Barta bounds for the 1sσ level of AlHe¹⁴⁺ at R = 0.5

An electron in ℝ³ has H = −½Δ − 13/r_A − 2/r_B in atomic units, with A and B fixed 0.5 apart. With ξ = (r_A+r_B)/0.5 and η = (r_B−r_A)/0.5, 1sσ is f(ξ)g(η), where f has no node and g has no node. We enclose its energy E without any integral.

Bounds are rounded outwards (lower ones down, upper ones up). Gaps come from the printed bounds.

The atomic ψ = exp(−13r_A) has Hψ/ψ = −169/2 − 2/r_B, which has no floor. With both cusps, exp(−13r_A − 2r_B) has Hψ/ψ = −173/2 − 26cos θ, where AB subtends θ at the electron, so −225/2 ≤ E ≤ −121/2.

For E = −8p², 2r_Ar_B(H−E) acts on fg as the sum of
X = −(ξ²−1)∂² − 2ξ∂ + p²(ξ²−1) − 7.5ξ and Y = −(1−η²)∂² + 2η∂ + p²(1−η²) − 5.5η.
X's lowest eigenvalue α and Y's lowest β grow with p and cancel at 1sσ, so α + β ≥ 0 at some p proves E ≥ −8p². By Barta's inequality they lie within the ranges of Xf/f and Yg/g for positive trial functions.

From below, take p = 3.37, t = (ξ−1)/(ξ+1) in [0,1), and f = (ξ+1)^(0.12) e^(−3.37ξ). Then Xf/f has the term (6.74×1.12 − 7.5)ξ ≥ 0.0488, and the rest is −0.929 − 0.014t, which runs from −0.929 at t = 0 to −0.943 at 1. Adding the ξ term's 0.0488, α ≥ −0.90.
Put g = exp(∫v dη) with v = 2.8 + 0.5η. Then Yg/g = 11.357 − 5.5η − 11.357η² − (1−η²)(8.34 + 2.8η + 0.25η²) + 2η(2.8 + 0.5η)
= 3.017 − 2.7η − 2.267η² + 2.8η³ + 0.25η⁴,
whose turning and end values are 0.900 at η = −1, 3.569 at −0.36, 0.933 at 0.84 and 1.100 at 1. So β ≥ 0.90, α + β ≥ 0, and E ≥ −8(3.37)² ≥ −90.9. Here and below, coefficients are shown rounded, but each step and value uses the exact ones.

From above, take p = 3.323, and f = (ξ+1)^(0.128) e^(−3.323ξ)h(t). Then Xf/f has the term (6.646×1.128 − 7.5)ξ ≤ −0.003312, and the rest is −0.9787 − 0.0164t − [t(1−t)²h″ + (1 − 15.036t + 0.744t²)h′]/h. Put h = exp(∫v dt) with v = 0.001. That makes the rest
−0.9797 − 0.0013t − 0.0007t² − (1×10⁻⁶)t³,
which runs from −0.9797 at t = 0 to −0.9818 at 1. Adding the ξ term's −0.003312, α ≤ −0.983.
Put g = exp(∫v dη) with v = 3.19 + 0.047η. Then Yg/g = 11.0423 − 5.5η − 11.0423η² − (1−η²)(10.2231 + 0.2999η + 0.0022η²) + 2η(3.19 + 0.047η)
= 0.8192 + 0.5801η − 0.7274η² + 0.2999η³ + 0.0022η⁴,
whose turning and end values are −0.7860 at η = −1, 0.9724 at 0.74, 0.9721 at 0.86 and 0.9740 at 1. So β ≤ 0.974, α + β ≤ −0.009, and E ≤ −8(3.323)² ≤ −88.33.

At p = 3.37, β's floor 0.90 becomes −4.50 without the coefficient 2.8 and −0.10 without the coefficient 0.5. Without (ξ+1)^(0.12), Xf/f would fall like −0.76ξ and give no bound.

Tuning p and the polynomials in the two exponents, of the listed degrees in t and η, gives these bounds on E. It starts from a fit to the finite-difference results below. The slack is how far the floors lie under α and β at the true p.
degrees | lower | upper | gap/(−E) | slack under α, β | time
0, 0 | −327 | −21 | 346% | 0.02, 6 | 3 ms
0, 1 | −113 | −88 | 28% | 0.02, 1 | 20 ms
1, 2 | −90.1 | −88.4 | 1.9% | 5×10⁻⁵, 0.1 | 70 ms
1, 3 | −88.71 | −88.49 | 0.25% | 5×10⁻⁵, 0.02 | 60 ms
2, 4 | −88.534 | −88.502 | 0.036% | <10⁻⁶, 0.002 | 60 ms
3, 6 | −88.5069 | −88.5051 | 0.0020% | <10⁻⁶, 0.0001 | 90 ms
4, 8 | −88.50567 | −88.50549 | 0.00020% | <10⁻⁶, 6×10⁻⁶ | 0.2 s

Finite differences, uncertified, give E ≈ −88.5056 and α = −β ≈ −0.9762. At degree 2, the best Yg/g touches its floor at −1.00 (weight 0.06) and 0.87 (weight 0.94), the weights being the Lagrange multipliers of the search for the highest floor. As a distribution these have ⟨η⟩ = 0.76 and ⟨η²⟩ = 0.77, against the true 0.84 and 0.74.